Two-electron density-matrix bounds for MgNH₂ with Mg–N at 2.3 Å, (5e, 6o)

The model geometry is planar C2v, with these bond lengths in Å: Mg–N 1.90; each N–H 1.02. Angle: H1–N–H2 107°. From there Mg–N is set to 2.3 Å, the pieces moving rigidly. H is the Coulomb Hamiltonian of 5 electrons in the 6 natural orbitals of a ²A₁ CASSCF/cc-pVDZ solution, with 8 inner orbitals (5 a₁, 1 b₁, 2 b₂) kept full. This finite model is defined by its integrals in double precision, and its lower bounds say nothing about the continuum.

Orbitals (C2v labels; main atomic weights; outer means beyond the valence shells):
1 (b₁): N 2pπ
2 (a₁): σ(Mg–N); N 2p 55%, N 2s 26%
3 (a₁): on Mg; Mg 3s 74%, Mg 3p 20%
4 (b₁): partly outer N p
5 (a₁): σ*(Mg–N); Mg 3p 54%, Mg 3s 9%, non-valence 27%
6 (b₂): σ*(N–H); H 1s 38%, N 2p 30%, non-valence 31%

The determinant Φ with occupations |221000⟩ and unpaired spins up lies at −255.1855 hartree. E is H's lowest doublet eigenvalue, in millihartree (mEh) from there, and −E will be called the correlation energy. How closely does each positivity condition bound E, and what does it forbid?

Energy bounds are rounded outwards (lower ones down, upper ones up). The gaps and percentages that follow come from the printed numbers, and are rounded down where marked ≥.

⟨H⟩ is linear in the one- and two-electron density matrices (the moments), so its minimum under conditions that every state obeys is a lower bound, here certified in interval arithmetic. The minimizing moments are called the optimum. With annihilators a, occupations n = a†a and their total N, ⟨B†B⟩ ≥ 0 for any linear combination B of monomials aa (D), a†a† (Q) or a†a (G). For aaa (T1) or a†aa (T2), the three-electron terms cancel in ⟨B†B + BB†⟩ ≥ 0. With S_z = S = 1/2, the sum rules are ⟨X(N↑ − 3)⟩ = ⟨X(N↓ − 2)⟩ = ⟨XS₊⟩ = 0 for X = 1 or a†a. They fix 3 ↑↑, 6 ↑↓ and 1 ↓↓ electron pairs, and 3, 12 and 6 hole pairs. The 314 distinct moments fill blocks of these sizes.
operators | A₁ | A₂ | B₁ | B₂
D, Q, ΔS_z = 0 | 14 | 4 | 12 | 6
D, Q, ΔS_z = ±1 | 4 | 2 | 6 | 3
G, ΔS_z = 0 | 28 | 8 | 24 | 12
G, ΔS_z = ±1 | 14 | 4 | 12 | 6
T1, ΔS_z = ±1/2 | 27 | 18 | 28 | 17
T1, ΔS_z = ±3/2 | 4 | 6 | 6 | 4
T2, ΔS_z = ±1/2 | 99 | 54 | 96 | 57
T2, ΔS_z = ±3/2 | 27 | 18 | 28 | 17

H couples Φ by V = 189 mEh to a function with occupations |111110⟩ that lies Δ = 1634 above it, so those two alone reach about Δ/2 − √(V² + Δ²/4) = −22. Full CI (59 ²A₁ functions) gives a state Ψ with the leading weights |221000⟩ 0.969, |111110⟩ 0.010, |021200⟩ 0.0075, |201020⟩ 0.0068, |201002⟩ 0.0018, |112100⟩ 0.0013 and occupations 1.972, 1.967, 1.002, 0.028, 0.028, 0.004. Ψ proves E ≤ −52.6093 and is numerically exact, so a lower bound's gap to that is its own slack. Among cheaper upper bounds, CISD (27 functions) gives −51.63, CISDT (48 functions) gives −51.79 and CISDTQ (58 functions) gives −52.6093, with excitations counted by orbital occupations.

In the ladder, Pauli caps each spin orbital at one electron. An eigenvalue is the least value of a condition's mean square over B with coefficients of norm 1, and the last column has those below −10⁻⁵ of the next two conditions, at each optimum.
conditions | E ≥ | gap | gap over −E | seconds | eigenvalues
D | −1156 | 1103.3907 | 2097% | 0.09 | Q −1.5, G −3.8
D+Pauli | −902 | 849.3907 | 1615% | 0.09 | Q −0.98, G −2.2
DQ | −174.4 | 121.7907 | 232% | 0.1 | G −0.34, T1 −0.16
DG | −55.92 | 3.3107 | 6.3% | 0.2 | Q −0.011, T1 −0.012
DQG | −54.67 | 2.0607 | 3.9% | 0.2 | T1 −0.0027, T2 −0.0045
DQG+T1 | −53.569 | 0.9597 | 1.8% | 0.3 | T2 −0.0014
DQG+T2 | −52.7413 | 0.1320 | 0.25% | 1.6 | –
DQG+T1+T2 | −52.7407 | 0.1314 | 0.25% | 1.8 | –

D alone lets orbital 3 [on Mg] hold 2.49 electrons, and Pauli closes 23% of the D gap.

The D+Pauli optimum violates Q, for example on orbital 3 [on Mg]. For B = a†₃↑a†₃↓, B†B = (1−n₃↑)(1−n₃↓) = 1 − n₃↑ − n₃↓ + n₃↑n₃↓ has the mean 0.001 in Ψ, but −0.725 in that optimum. In all, Q closes 86% of the D+Pauli gap. Imposing this inequality alone gives E ≥ −730, or 24% of the gain from Q.

The DQ optimum violates G, for example on orbitals 4 [partly outer N p] and 5 [σ*(Mg–N)]. For B = a†₄↑a₅↑, B†B = (1−n₄↑)n₅↑ = n₅↑ − n₄↑n₅↑ has the mean 0.013 in Ψ, but −0.046 in that optimum. In all, G closes 98% of the DQ gap. Imposing this inequality alone gives E ≥ −170.4, or 3.3% of the gain from G. All of G on these 2 orbitals gives E ≥ −169.4, or 4.2% of that gain.

The DG optimum violates Q, for example on orbitals 1 [N 2pπ] and 4 [partly outer N p]. Take B₁ = a†₄↑a†₄↓ and B₂ = a†₁↑a†₁↓.
rounded mean of | Ψ | DG
B₁†B₁ = (1−n₄↑)(1−n₄↓) = 1 − n₄↑ − n₄↓ + n₄↑n₄↓ | 0.9801 | 0.9808
B₂†B₂ = (1−n₁↑)(1−n₁↓) = 1 − n₁↑ − n₁↓ + n₁↑n₁↓ | 0.0081 | 0.0083
B₁†B₂ = a₄↓a₄↑a†₁↑a†₁↓ = a†₁↑a†₁↓a₄↓a₄↑ | −0.0868 | −0.0996
In the last column the cross term's size exceeds the Cauchy–Schwarz limit √(0.9808×0.0083) = 0.0902. For B = B₁ + 8B₂, ⟨B†B⟩ = 0.9808 + 64×0.0083 − 16×0.0996 = −0.0816, against 0.1097 in Ψ. In all, Q closes 38% of the DG gap. Imposing this 2×2 block alone gives E ≥ −55.78, or 11% of the gain from Q. All of Q on these 2 orbitals gives E ≥ −55.78, or 11% of that gain.

The DQG optimum violates T1, for example on orbitals 1 [N 2pπ], 4 [partly outer N p] and 6 [σ*(N–H)]. Take B₁ = a₆↑a₄↓a₄↑ and B₂ = a₆↑a₁↓a₁↑ (braces are anticommutators).
rounded mean of | Ψ | DQG
{B₁†, B₁} = n₄↑n₄↓n₆↑ + (1−n₄↑)(1−n₄↓)(1−n₆↑) = 1 − n₄↑ − n₄↓ − n₆↑ + n₄↑n₄↓ + n₄↑n₆↑ + n₄↓n₆↑ | 0.9782 | 0.9798
{B₂†, B₂} = n₁↑n₁↓n₆↑ + (1−n₁↑)(1−n₁↓)(1−n₆↑) | 0.0100 | 0.0065
{B₁†, B₂} = [n₆↑ + (1−n₆↑)]a†₄↑a†₄↓a₁↓a₁↑ = a†₄↑a†₄↓a₁↓a₁↑ | −0.0868 | −0.0872
In the last column the cross term's size exceeds the Cauchy–Schwarz limit √(0.9798×0.0065) = 0.0798. For B = B₁ + 9B₂, ⟨B†B + BB†⟩ = 0.9798 + 81×0.0065 − 18×0.0872 = −0.0633, against 0.2258 in Ψ. In all, T1 closes 53% of the DQG gap. Imposing this 2×2 block alone gives E ≥ −54.64, or 2.7% of the gain from T1. All of T1 on these 3 orbitals gives E ≥ −54.63, or 3.6% of that gain.

The DQG optimum violates T2, for example on orbitals 1 [N 2pπ], 2 [σ(Mg–N)], 4 [partly outer N p] and 5 [σ*(Mg–N)]. Take B₁ = a†₅↑a₄↓a₂↓ and B₂ = a†₂↑a₂↓a₁↓.
rounded mean of | Ψ | DQG
{B₁†, B₁} = n₂↓n₄↓(1−n₅↑) + (1−n₂↓)(1−n₄↓)n₅↑ = n₅↑ + n₂↓n₄↓ − n₂↓n₅↑ − n₄↓n₅↑ | 0.0161 | 0.0168
{B₂†, B₂} = n₁↓(1−n₂↑)n₂↓ + (1−n₁↓)n₂↑(1−n₂↓) | 0.0030 | 0.0017
{B₁†, B₂} = −[n₂↓ + (1−n₂↓)]a†₂↑a†₄↓a₅↑a₁↓ = −a†₂↑a†₄↓a₅↑a₁↓ | 0.0066 | 0.0071
In the last column the cross term's size exceeds the Cauchy–Schwarz limit √(0.0168×0.0017) = 0.0053. For B = B₁ − 2B₂, ⟨B†B + BB†⟩ = 0.0168 + 4×0.0017 − 4×0.0071 = −0.0048, against 0.0017 in Ψ. In all, T2 closes 94% of the DQG gap. Imposing this 2×2 block alone gives E ≥ −54.63, or 2.1% of the gain from T2. All of T2 on these 4 orbitals gives E ≥ −53.811, or 45% of that gain.

The DQG+T1 optimum violates T2, for example on orbitals 1 [N 2pπ], 2 [σ(Mg–N)] and 4 [partly outer N p]. Take B₁ = a†₂↑a₂↓a₁↓ and B₂ = a†₄↑a₄↓a₁↓.
rounded mean of | Ψ | DQG+T1
{B₁†, B₁} = n₁↓(1−n₂↑)n₂↓ + (1−n₁↓)n₂↑(1−n₂↓) = n₂↑ − n₁↓n₂↑ + n₁↓n₂↓ − n₂↑n₂↓ | 0.00296 | 0.00238
{B₂†, B₂} = n₁↓(1−n₄↑)n₄↓ + (1−n₁↓)n₄↑(1−n₄↓) | 0.00110 | 0.00114
{B₁†, B₂} = [n₁↓ + (1−n₁↓)]a†₂↓a†₄↑a₄↓a₂↑ = a†₂↓a†₄↑a₄↓a₂↑ | 0.00176 | 0.00197
In the last column the cross term's size exceeds the Cauchy–Schwarz limit √(0.00238×0.00114) = 0.00165. For B = B₁ − B₂, ⟨B†B + BB†⟩ = 0.00238 + 0.00114 − 2×0.00197 = −0.00042, against 0.00054 in Ψ. In all, T2 closes 86% of the DQG+T1 gap. Imposing this 2×2 block alone gives E ≥ −53.528, or 4.9% of the gain from T2. All of T2 on these 3 orbitals gives E ≥ −53.421, or 18% of that gain.

The optima's moments, here and above, are uncertified. In this selection, n with no arrow counts both spins, and S is an orbital's spin.
rounded mean of | Ψ | DQG+T1+T2 | DQG+T1 | DQG | DQ
n₁ | 1.972 | 1.971 | 1.968 | 1.967 | 1.827
n₂ | 1.967 | 1.967 | 1.967 | 1.966 | 1.881
n₃ | 1.002 | 1.002 | 1.003 | 1.002 | 1.038
n₄ | 0.028 | 0.028 | 0.029 | 0.029 | 0.099
n₅ | 0.028 | 0.028 | 0.029 | 0.030 | 0.103
n₆ | 0.004 | 0.004 | 0.004 | 0.005 | 0.052
a†₄↑a†₄↓a₁↓a₁↑ | −0.087 | −0.087 | −0.090 | −0.087 | −0.203
a†₅↑a†₅↓a₂↓a₂↑ | −0.082 | −0.082 | −0.084 | −0.084 | −0.188
a†₆↑a†₆↓a₂↓a₂↑ | −0.042 | −0.042 | −0.045 | −0.050 | −0.113
S₁·S₄ | −0.007 | −0.007 | −0.007 | −0.007 | −0.001
S₂·S₅ | −0.006 | −0.006 | −0.006 | −0.005 | 0.000

So −52.7407 ≤ E ≤ −52.6093. CISD provably holds at least 51.63/54.67 ≥ 94.4% of the correlation energy by DQG, and 51.63/52.7407 ≥ 97.8% by DQG+T1+T2.